52 particles with the inverse-cube repulsion 1/r³ in a periodic 2D cell

52 identical classical particles lie in a periodic cell of area 52, which is a 60° rhombus. They and their images interact by v(r) = 1/r³. Enclose e₀, the least value of the energy per particle e.

Bounds, including the one on the difference from the infinite crystal, are rounded outwards (lower ones down, upper ones up). Gaps come from the printed bounds.

The edges are 7.749, 7.749, and the wave exp(2πik·x) with indices (n₁ n₂) has k² = q/45.033, where q = n₁² + n₂² − n₁n₂. Take Ewald's split v = s + w with s = ∫ exp(−τr²) τ^(1/2) dτ/Γ(3/2) over τ > π, and let a hat denote the Fourier transform. Then e = b + ½ Σ s(r) + ½ Σ m ŵ(k). The first sum is over a particle's partners and images, averaged over particles, and the second over k ≠ 0, with m = |Σ exp(2πik·x)|²/2704. The constant is b = [ŵ(0) − w(0)]/2 = 4.1887902. Both sums are nonnegative, so e₀ ≥ 4.188.

A Bravais lattice fits if its reciprocal basis has integer indices with determinant ±52. The best found are:
basis | q | first three r (partners) | ½ Σ s | ½ Σ m ŵ | e, at most
(2 8) (8 6) | 52, 52 | 1.075 (6), 1.861 (6), 2.149 (6) | 0.1552408 | 0.1023416 | 4.4463726
(4 −4) (5 8) | 48, 49 | 1.032 (2), 1.043 (2), 1.164 (2) | 0.1661 | 0.1081 | 4.4630
(1 7) (8 4) | 43, 48 | 0.977 (2), 1.032 (2), 1.324 (2) | 0.2001 | 0.1260 | 4.5149
(5 −2) (6 8) | 39, 52 | 0.931 (2), 1.075 (2), 1.422 (4) | 0.232 | 0.142 | 4.563
None of 304 numerical descents beats the first.

Following Delsarte and Yudin, move a function g(x) = Σ g_k cos(2πk·x)/52 from the first sum to the second. Both stay nonnegative if g lies below s summed over images and g_k ≥ −ŵ(k), and the bound rises by [g₀ − g(0)]/2. Linear programs find g, and Taylor bounds on boxes prove the inequality. Gaps are relative to the 0.258 between b and the upper bound. Unused waves have g_k = 0, so their ½ Σ m ŵ is dropped, which is listed for the best trial on the same scale. The relaxed (dual) optimum can give an unused wave an impossible m ≤ −0.002, and the first with k² < 5.5 is named.
q up to | waves | lower bound | gap | dropped | violated | seconds
13 | 54 | 4.215 | 90% | 40% | m(4 4) = −0.37 | 0.2
28 | 108 | 4.302 | 56% | 40% | m(6 5) = −0.30 | 0.2
49 | 186 | 4.340 | 41% | 40% | m(9 6) = −0.0044 | 0.1
100 | 366 | 4.445427 | 0.37% | under 0.1% | m(11 9) = −0.16 | 1.2 (second of two passes)
151 | 558 | 4.4463402 | 0.013% | under 0.1% | – | 1.7 (second of two passes)
225 | 822 | 4.4463696 | 0.0012% | under 0.1% | – | 0.9
So 4.4463696 ≤ e₀ ≤ 4.4463726. The smallest gaps also reflect the solver's tolerance, which tightens from row to row.

Some waves of the best certificate, with m averaged over those related by symmetry (uncertified; 0 means zero within the solvers' tolerance):
indices | number | q | k | ŵ | ŵ + g_k | m, relaxed | m, trial
(1 1) | 6 | 1 | 0.149 | 7.55 | 8.33 | 0 | 0
(2 1) | 6 | 3 | 0.258 | 4.92 | 5.56 | 0 | 0
(2 2) | 6 | 4 | 0.298 | 4.15 | 4.73 | 0 | 0
(6 3) | 6 | 27 | 0.774 | 0.313 | 0.255 | 0 | 0
(6 4) | 12 | 28 | 0.789 | 0.285 | 0.222 | 0 | 0
(6 5) | 12 | 31 | 0.830 | 0.215 | 0.142 | 0 | 0
(6 6) | 6 | 36 | 0.894 | 0.137 | 0.0611 | 0 | 0
(7 4) | 12 | 37 | 0.906 | 0.125 | 0.0527 | 0 | 0
(7 5) | 12 | 39 | 0.931 | 0.105 | 0.0356 | 0 | 0
(7 6) | 12 | 43 | 0.977 | 0.0738 | 0.013 | 0 | 0
(8 4) | 6 | 48 | 1.032 | 0.0479 | 1.3×10⁻⁶ | 0 | 0
(7 7) | 6 | 49 | 1.043 | 0.0440 | 5.0×10⁻⁷ | 0 | 0
(8 5) | 12 | 49 | 1.043 | 0.0440 | 8.0×10⁻⁷ | 0 | 0
(8 6) | 12 | 52 | 1.075 | 0.0341 | 0 | 0.50 | 0.50
(8 7) | 12 | 57 | 1.125 | 0.0224 | 7.2×10⁻⁷ | 0 | 0
(9 5) | 12 | 61 | 1.164 | 0.0161 | 7.4×10⁻⁷ | 0 | 0
(9 6) | 12 | 63 | 1.183 | 0.0136 | 0.0029 | 0 | 0
(8 8) | 6 | 64 | 1.192 | 0.0125 | 0.0033 | 0 | 0
(9 7) | 12 | 67 | 1.220 | 0.00981 | 0.0062 | 0 | 0
(9 8) | 12 | 73 | 1.273 | 0.00602 | 0.0081 | 0 | 0

The infinite triangular crystal has e = 4.4463726. The trial matches that, and nothing in this cell is more than 3.0×10⁻⁶ lower.